Testing the textbook uncertainty estimate for a sextic potential in three dimensions

(a) A particle in three dimensions has H = −∇² + V with V = 2r⁶ − r⁴ − r²/2 (ħ²/2m = 1). E₀ is its lowest energy. The kinetic energy here is at least (9/4)/⟨r²⟩. Let C be the minimum over s > 0 of F = 9/(4s²) + V(s). Prove or refute the claim E₀ ≥ C.
(b) As in (a), with V = 2r⁶ − r⁴ − 2r².

Bounds, including those on C, are rounded outwards (lower ones down, upper ones up). Gaps and percentages come from the rounded numbers as printed.

(a) The ground state has no node, so work among radial states. Here ∇²ψ = ψ″ + 2ψ′/r, with weight r².

Jensen's inequality would settle it if V were convex in r², but −r⁴ is concave in it. Here F = 2s⁶ − s⁴ − s²/2 + 9/(4s²), and
  s²(F − 8/3) = 2s⁸ − s⁶ − s⁴/2 − 8s²/3 + 9/4 = (s² − 7/8)²(2s⁴ + 5s²/2 + 11/32) + 2(s² − 191/192)² + 35/4608 ≥ 0
while F(11/12) = 1771561/1492992 − 14641/20736 − 121/288 + 324/121 < 2.74. So C is at most that, and at least 8/3 > 2.66.

For real W(r), integrating ‖ψ′ + Wψ‖² by parts gives H = A†A + U, with A = d/dr + W and U = V + div W − W², where div W = W′ + 2W/r (it is enough to treat ψ that vanish near r = 0). As A†A ≥ 0, E₀ ≥ inf U, and a number lies under U if the difference can be written with no negative term. With W = br³ + ar, U = (2 − b²)r⁶ − (2ab + 1)r⁴ + (−a² + 5b − 1/2)r² + 3a, and inf U is largest near a = 1.31 and b = 0.795. For W = 2r³/3 + 4r/3,
  div W = 10r²/3 + 4 and W² = 4r⁶/9 + 16r⁴/9 + 16r²/9
  U = 14r⁶/9 − 25r⁴/9 + 19r²/18 + 4
  U − 15/4 = 14r⁶/9 − 25r⁴/9 + 19r²/18 + 1/4 = (r² − 1)²(14r²/9 + 1/4) + r⁴/12 ≥ 0
so E₀ ≥ 15/4 = 3.75. That exceeds C, so the claim is true here.

Upper bound. The mean energy of any trial state is at least E₀. The state ψ = e^(−ar²/2) has ⟨rⁿ⁺²⟩/⟨rⁿ⟩ = (n + 3)/(2a), and kinetic energy 3a/2. So ⟨H⟩ = 3a/2 + 105/(4a³) − 15/(4a²) − 3/(4a), which has a minimum near a = 2.47, and a = 5/2 gives E₀ ≤ 15/4 + 42/25 − 3/5 − 3/10 = 453/100 = 4.53.

A more flexible state does better. Take ψ = (1 + 2r²)φ with φ = e^(−15r²/8), so that ψ′/φ = r/4 − 15r³/2. Averaging over the normalized φ², ⟨rⁿ⁺²⟩/⟨rⁿ⟩ = 2(n + 3)/15, so ⟨r²⟩ = 2/5, ⟨r⁴⟩ = 4/15, ⟨r⁶⟩ = 56/225, ⟨r⁸⟩ = 112/375 and ⟨r¹⁰⟩ = 2464/5625. Then
  norm = ⟨4r⁴ + 4r² + 1⟩ = 16/15 + 8/5 + 1 = 11/3
  kinetic = ⟨225r⁶/4 − 15r⁴/4 + r²/16⟩ = 14 − 1 + 1/40 = 521/40
  potential = ⟨8r¹⁰ + 4r⁸ − 4r⁶ − 3r⁴ − r²/2⟩ = 19712/5625 + 448/375 − 224/225 − 4/5 − 1/5 = 5069/1875
and E₀ ≤ (521/40 + 5069/1875)/(11/3) < 4.29.

So 3.75 ≤ E₀ ≤ 4.29, a gap of 12% of the zero-point energy (4.48). Numerically (uncertified) E₀ ≈ 4.230. On the same scale the lower bound misses it by 11%, and the upper bounds 4.53 and 4.29 by 6.7% and 1.3%. C ≈ 2.696 lies below the numerical E₀ by 34% of that scale.

(b) Jensen's inequality would settle it if V were convex in r², but −r⁴ is concave in it. Here F = 2s⁶ − s⁴ − 2s² + 9/(4s²), and
  s²(F − 31/25) = 2s⁸ − s⁶ − 2s⁴ − 31s²/25 + 9/4 = s²(s² − 1)²(2s² + 3) + 2(s² − 53/50)² + 7/2500 ≥ 0
while F(1) = 2 − 1 − 2 + 9/4 = 5/4 = 1.25. So C is at most that, and at least 31/25 = 1.24.

With W = br³ + ar, U = (2 − b²)r⁶ − (2ab + 1)r⁴ + (−a² + 5b − 2)r² + 3a, and inf U is largest near a = 0.965 and b = 0.921. For W = 4r³/5 + r,
  div W = 4r² + 3 and W² = 16r⁶/25 + 8r⁴/5 + r²
  U = 34r⁶/25 − 13r⁴/5 + r² + 3
  U − 8/3 = 34r⁶/25 − 13r⁴/5 + r² + 1/3 = (34/25)r²(r² − 1)² + (3/25)(r² − 3/2)² + 19/300 ≥ 0
so E₀ ≥ 8/3 > 2.66. That exceeds C, so the claim is true here.

Upper bound. The state ψ = e^(−ar²/2) has ⟨rⁿ⁺²⟩/⟨rⁿ⟩ = (n + 3)/(2a), and kinetic energy 3a/2. So ⟨H⟩ = 3a/2 + 105/(4a³) − 15/(4a²) − 3/a, which has a minimum near a = 2.34, and a = 5/2 gives E₀ ≤ 15/4 + 42/25 − 3/5 − 6/5 = 363/100 = 3.63.

A more flexible state does better. Take ψ = (1 + 2r²)φ with φ = e^(−7r²/4), so that ψ′/φ = r/2 − 7r³. Averaging over the normalized φ², ⟨rⁿ⁺²⟩/⟨rⁿ⟩ = (n + 3)/7, so ⟨r²⟩ = 3/7, ⟨r⁴⟩ = 15/49, ⟨r⁶⟩ = 15/49, ⟨r⁸⟩ = 135/343 and ⟨r¹⁰⟩ = 1485/2401. Then
  norm = ⟨4r⁴ + 4r² + 1⟩ = 60/49 + 12/7 + 1 = 193/49
  kinetic = ⟨49r⁶ − 7r⁴ + r²/4⟩ = 15 − 15/7 + 3/28 = 363/28
  potential = ⟨8r¹⁰ + 4r⁸ − 10r⁶ − 9r⁴ − 2r²⟩ = 11880/2401 + 540/343 − 150/49 − 135/49 − 6/7 = −363/2401
and E₀ ≤ (363/28 − 363/2401)/(193/49) < 3.26.

So 2.66 ≤ E₀ ≤ 3.26, a gap of 14% of the zero-point energy (4.39). Numerically (uncertified) E₀ ≈ 3.172. On the same scale the lower bound misses it by 12%, and the upper bounds 3.63 and 3.26 by 10% and 2.0%. C ≈ 1.248 lies below the numerical E₀ by 44% of that scale.